Ground state of a quantum graph with three independent loops and five Dirichlet ends

The wires are AB, AC, BD, BE, CD, CF, CG, EH, FG, FH, AO, DO, EO, GO, HO of length 1. On each, the Hamiltonian is −d²/dx². At an end marked O, ψ = 0. At the vertices A to H, ψ is continuous and its outgoing slopes add up to zero. Bound the lowest level λ₁.

Bounds are rounded outwards (lower ones down, upper ones up), and the tabulated energies are rounded up. Gaps come from the printed bounds.

The total length is 15, and every point has two routes to O that share no wire, so rearrangement onto an interval gives λ₁ ≥ π²/225 ≥ 0.0438.

The torsion function w solves −w″ = 1. Its vertex values, named after the vertices, obey Σ(own − neighbour's)/ℓ = Σℓ/2, summed over a vertex's wires, of lengths ℓ:

6A − 2B − 2C = 3
−2A + 6B − 2D − 2E = 3
−A + 4C − D − F − G = 2
−2B − 2C + 6D = 3
−2B + 6E − 2H = 3
−2C + 6F − 2G − 2H = 3
−2C − 2F + 6G = 3
−2E − 2F + 6H = 3

So (A, B, C, D, E, F, G, H) = (1622, 1870, 2057, 1622, 1427, 2050, 1682, 1472)/626.

wire | ℓ | w, with x from the first end | maximum | ∫w | ∫w²
AB | 1 | 811/313 + 561x/626 − x²/2 | 2.993 at x = 561/626 | 2.87247 | 8.27
AC | 1 | 811/313 + 374x/313 − x²/2 | 3.286 at C | 3.02183 | 9.17
BD | 1 | 935/313 + 65x/626 − x²/2 | 2.993 at x = 65/626 | 2.87247 | 8.27
BE | 1 | 935/313 − 65x/313 − x²/2 | 2.987 at B | 2.71672 | 7.42
CD | 1 | 2057/626 − 61x/313 − x²/2 | 3.286 at C | 3.02183 | 9.17
CF | 1 | 2057/626 + 153x/313 − x²/2 | 3.405 at x = 153/313 | 3.36368 | 11.32
CG | 1 | 2057/626 − 31x/313 − x²/2 | 3.286 at C | 3.06976 | 9.45
EH | 1 | 1427/626 + 179x/313 − x²/2 | 2.443 at x = 179/313 | 2.39883 | 5.76
FG | 1 | 1025/313 − 55x/626 − x²/2 | 3.275 at F | 3.06416 | 9.42
FH | 1 | 1025/313 − 265x/626 − x²/2 | 3.275 at F | 2.89643 | 8.46
AO | 1 | 811/313 − 1309x/626 − x²/2 | 2.591 at A | 1.37886 | 2.46
DO | 1 | 811/313 − 1309x/626 − x²/2 | 2.591 at D | 1.37886 | 2.46
EO | 1 | 1427/626 − 557x/313 − x²/2 | 2.280 at E | 1.22311 | 1.93
GO | 1 | 841/313 − 1369x/626 − x²/2 | 2.687 at G | 1.42678 | 2.64
HO | 1 | 736/313 − 1159x/626 − x²/2 | 2.351 at H | 1.25905 | 2.05

For a positive function, the least value of −w″/w is a lower bound (Barta), so λ₁ ≥ 1/max w ≥ 0.2936. As a trial state, w gives λ₁ ≤ ∫w/∫w² ≈ 35.96/98.25, at most 0.3661.

Grounding one more vertex (ψ = 0 there) gives a lowest level of at most λ₂. The new torsion function peaks at 2.489 for A, 2.568 for B, 1.794 for C, 2.489 for D, 2.832 for E, 2.228 for F, 2.411 for G and 2.607 for H. With C grounded it has A = 174/161, B = 561/322, D = 174/161, E = 36/23, F = 417/322, G = 150/161, H = 234/161 and peaks on BE, so Barta gives λ₂ ≥ 0.557.

With more digits, the energy of w is 35.9649/98.2494 ≈ 0.366057, and its variance is 15/98.2494 − 0.366057² ≈ 0.018675. Temple's bound is 0.366057 − 0.018675/(0.557 − 0.366057), so λ₁ ≥ 0.2682, no better than Barta's 0.2936. Each further step solves −v″ = w and replaces w by v. The table gives its energy and variance, and Temple's bound both with λ₂ ≥ 0.557 and with λ₂ ≥ 1.09, which an exact count of levels proves.

step | upper | variance | lower, with 0.557 | with 1.09 | smaller gap/upper | time so far
1 | 0.3661 | 0.01868 | 0.2682 | 0.3402 | 7.1% | <1 ms
2 | 0.363093 | 0.000137 | 0.36238 | 0.36290 | 0.053% | 2 ms
3 | 0.3629771 | 9.2×10⁻⁶ | 0.362929 | 0.362964 | 0.0036% | 4 ms
4 | 0.36296732 | 8.3×10⁻⁷ | 0.3629630 | 0.3629661 | 0.00034% | 6 ms